Casimir bounds for Mn₈Cu₂ as a 10-site fragment of the face-centred cubic lattice

Sites 1, 3…8, 10 are Mn²⁺ (s = 5/2); sites 2, 9 are Cu²⁺ (s = 1/2). H = Σ J Sᵢ·Sⱼ over 25 bonds (model values, cm⁻¹):
J = 30 on 1–2, 2–3, 2–4, 7–9, 8–9, 9–10
J = 20 on 2–6, 5–9
J = 6 on 3–5, 3–6, 3–7, 4–5, 4–6, 4–8, 5–6, 5–7, 5–8, 6–7, 6–8
J = 3 on 1–3, 1–4, 1–5, 6–10, 7–10, 8–10
Bound E₀, the lowest of its 6,718,464 energies, by splitting H into solvable pieces.

Bounds, including those in the coupled state's steps, are rounded outwards (lower ones down, upper ones up). Gaps, the slack and its shares come from the printed numbers.

If H is a sum of pieces, E₀ is at least the sum of their lowest eigenvalues. S(A) sums the spins on the sites A, so S(A)² = Σ s(s+1) + 2Σ Sᵢ·Sⱼ. Two such spins of sizes a and b, coupled to c (written a ⊗ b → c), have S(A)·S(B) = [c(c+1) − a(a+1) − b(b+1)]/2. Images are under the 4 symmetries generated by (3 4)(7 8) and (1 10)(2 9)(3 7)(4 8)(5 6).

Minimizing each bond, E₀ ≥ −6×30×(1/2)×(5/2 + 1) − 6×3×(5/2)×(5/2 + 1) − 2×20×(1/2)×(5/2 + 1) − 11×6×(5/2)×(5/2 + 1) = −1120. That would need S₅·S(1,3,4,6,7,8,9) = −6×8.75 − 1.75 = −54.25, below its minimum −41.25.

A star is a site with some of its neighbours. A linear program shares the couplings among stars:
  3 S₅·S(1,3,4,6,7,8,9) ≥ −3×(5/2)×(31/2 + 1) = −123.75; likewise S₆·S(2,3,4,5,7,8,10)
  17 S₂·S(1,3,4,6) ≥ −17×(1/2)×(10 + 1) = −93.5; likewise S₉·S(5,7,8,10)
  3 S₃·S(1,5,6,7) ≥ −3×(5/2)×(10 + 1) = −82.5; likewise S₄·S(1,5,6,8), S₇·S(3,5,6,10) and S₈·S(4,5,6,10)
  13 S₂·S(1,3,4) ≥ −13×(1/2)×(15/2 + 1) = −55.25; likewise S₉·S(7,8,10)
Pairs in several pieces get their full J: 17 + 13 = 30 on 1–2, 2–3; 17 + 3 = 20 on 2–6; 2×3 = 6 on 3–5, 3–6, 3–7, 5–6 (and pairs equivalent by symmetry). So E₀ ≥ −2×123.75 − 2×93.5 − 4×82.5 − 2×55.25 = −875. No weights do better: ⟨Sᵢ·Sⱼ⟩ = −1.75 on 1–2; −7.25 on 1–3; −6.25 on 1–5, 3–6, 5–6; −1.25 on 2–3, 2–6; −7.5 on 3–5; −6.5 on 3–7 (and images) obeys all such inequalities at this energy. But it makes S(3,5,6,7)² = 35 + 2×(−2×7.5 − 3×6.25 − 6.5) = −45.5, below its minimum 0.

Adding triangles and tetrahedra:
  17 S₂·S(1,3,4,6) ≥ −17×(1/2)×(10 + 1) = −93.5; likewise S₉·S(5,7,8,10)
  10 S₂·S(1,3,4) ≥ −10×(1/2)×(15/2 + 1) = −42.5; likewise S₉·S(7,8,10)
  1.5 S(3,5,6,7)² ≥ 0; likewise S(4,5,6,8)²
  0.75 S(1,2,3)² ≥ 0.75×(1/2)×(3/2) = 0.5625; likewise S(1,2,4)², S(7,9,10)² and S(8,9,10)²
  0.75 S(1,3,5)² ≥ 0.75×(1/2)×(3/2) = 0.5625; likewise S(1,4,5)², S(6,7,10)² and S(6,8,10)²
  0.75 S(2,3,6)² ≥ 0.75×(1/2)×(3/2) = 0.5625; likewise S(2,4,6)², S(5,7,9)² and S(5,8,9)²
  0.75 S(3,5,7)² ≥ 0.75×(1/2)×(3/2) = 0.5625; likewise S(3,6,7)², S(4,5,8)² and S(4,6,8)²
Pairs in several pieces get their full J: 17 + 10 + 2×1.5 = 30 on 1–2, 2–3; 2×1.5 = 3 on 1–3, 1–5; 17 + 2×1.5 = 20 on 2–6; 3 + 2×1.5 = 6 on 3–5, 3–6, 3–7; 2×3 = 6 on 5–6 (and pairs equivalent by symmetry). Subtract the squares' s(s+1) terms, 6×0.75 + 42×8.75 = 372. So E₀ ≥ −2×93.5 − 2×42.5 + 4×0.5625 + 4×0.5625 + 4×0.5625 + 4×0.5625 − 372 = −635. Bicliques such as S(1,6)·S(2,3,4,5) gain nothing.

S(A)², S(B)² and S(A)·S(B) commute, so mixed pieces are solvable too, bonded or not:
  3 S₅·S(1,3,4,6,7,8) + (237/352) S(1,3,4,6,7,8)² is least at 5/2 ⊗ 5 → 5/2: 3×(−15) + (237/352)×30 = −4365/176 [2 images]
  −(237/176) S(1,3)·S(4,6,8) + (131/352) S(1,3)² + (291/352) S(4,6,8)² is least at 5 ⊗ 7/2 → 17/2: −(237/176)×(35/2) + (131/352)×30 + (291/352)×(63/4) = 873/1408 [4 images]
  20 S₂·S(1,3,4,6) + (237/352) S(1,3,4,6)² is least at 1/2 ⊗ 7 → 13/2: 20×(−4) + (237/352)×56 = −1861/44 [2 images]
  10 S₂·S(1,3,4) + (5/11) S(1,3,4)² is least at 1/2 ⊗ 11/2 → 5: 10×(−13/4) + (5/11)×(143/4) = −65/4 [2 images]
  −(397/176) S₃·S₄ ≥ −(397/176)×(5/2)×(5/2) = −9925/704; likewise S₇·S₈
Pairs in several pieces get their full J: 20 + 10 = 30 on 1–2, 2–3; 2×237/176 + 10/11 + 131/176 − 237/176 = 3 on 1–3; 2×237/176 − 2×237/176 = 0 on 1–6, 3–8; 237/176 − 237/176 = 0 on 1–7; 3×237/176 + 10/11 − 2×237/176 − 397/176 = 0 on 3–4; 3 + 291/176 + 237/176 = 6 on 3–5; 3 + 291/176 + 2×237/176 − 237/176 = 6 on 3–6; 2×291/176 + 2×237/176 = 6 on 3–7; 2×3 = 6 on 5–6 (and pairs equivalent by symmetry). Subtract the squares' s(s+1) terms, (320/11)×(35/4) = 2800/11. So E₀ ≥ −2×4365/176 + 4×873/1408 − 2×1861/44 − 2×65/4 − 2×9925/704 − 2800/11 = −9833/22.

Any state's mean energy bounds E₀ from above. A collinear state with 2, 5, 7, 8, 10 down frustrates 1–3, 1–4, 3–6, 4–6, 5–7, 5–8, 7–10, 8–10 and gives −13×37.5 − 2×25 − 2×18.75 + 4×18.75 + 4×37.5 = −350. In a coupled state Sᵢ acts as gᵢS(A) (projection theorem), with g = 1 at first. Joining A to B adds the energy K times the product S(A)·S(B), where K = Σ J gᵢgⱼ over the bonds between them:
  Align S(1,4,6,9) to 8: g = 1/16 for s = 1/2 and 5/16 for s = 5/2, inner bonds 3×6.25 + 6×6.25 = 56.25.
  Align S(2,5,7,10) to 8: g = 1/16 for s = 1/2 and 5/16 for s = 5/2, inner bonds 6×6.25 + 3×6.25 = 56.25.
  S(2,5,7,10) with S₃, 8 ⊗ 5/2 → 11/2: product (35.75 − 72 − 8.75)/2 = −22.5, K = 30×(1/16) + 2×6×(5/16) = 5.625, energy −126.5625; g scales by (72 − 22.5)/35.75 = 18/13 and −5/13.
  S(1,4,6,9) with S₈, 8 ⊗ 5/2 → 11/2: product (35.75 − 72 − 8.75)/2 = −22.5, K = 2×6×(5/16) + 30×(1/16) = 5.625, energy −126.5625; g scales by (72 − 22.5)/35.75 = 18/13 and −5/13.
  S(1,4,6,8,9) with S(2,3,5,7,10), 11/2 ⊗ 11/2 → 0: product (0 − 35.75 − 35.75)/2 = −35.75, K > 7.48890, energy < −267.728.
So E₀ ≤ 2×56.25 − 2×126.5625 − 267.728 < −408.35, with S = 0.

method | certified E₀ | relative gap to −423.37
25 bonds | ≥ −1120.00 | 165%
+ 388 stars | ≥ −875.00 | 107%
+ 22 triangles and tetrahedra | ≥ −635.00 | 50%
+ 89 bicliques | ≥ −635.00 | 50%
12 pieces as above | ≥ −446.96 | 5.6%
best mixed pieces found (0.7 s) | ≥ −445.16 | 5.1%
SDP, ⟨O†O⟩ ≥ 0 for O linear in the spins (18 moments, <0.1 s) | ≥ −668.59 | 58%
SDP, O quadratic (305 moments, 0.3 s) | ≥ −426.84 | 0.82%
collinear | ≤ −350.00 | 17%
coupled | ≤ −408.35 | 3.5%
matrix-product state (80 multiplets kept, S = 0, 2 s) | ≤ −423.37 | 0

Uncertified ⟨Sᵢ·Sⱼ⟩, averaged over images, in the matrix-product state (coupled state in brackets): −0.94 (−1.34) on 1–2, 0.89 (6.10) on 1–3, −5.87 (−6.69) on 1–5, −1.21 (−1.37) on 2–3, −1.20 (−1.34) on 2–6, −4.78 (−6.86) on 3–5, 3.75 (6.10) on 3–6, −7.31 (−7.03) on 3–7, −6.13 (−6.69) on 5–6. The last split's slack, −423.37 + 446.96 = 23.59, divides among its pieces by how far their means in that state (from unrounded correlations) exceed their minima:
piece | mean | minimum | share with images
−(237/176) S(1,3)·S(4,6,8) + (131/352) S(1,3)² + (291/352) S(4,6,8)² | 3.2 | 873/1408 | 44%
3 S₅·S(1,3,4,6,7,8) + (237/352) S(1,3,4,6,7,8)² | −22.7 | −4365/176 | 18%
20 S₂·S(1,3,4,6) + (237/352) S(1,3,4,6)² | −40.3 | −1861/44 | 17%
10 S₂·S(1,3,4) + (5/11) S(1,3,4)² | −14.9 | −16.25 | 11%
−(397/176) S₃·S₄ | −12.9 | −9925/704 | 10%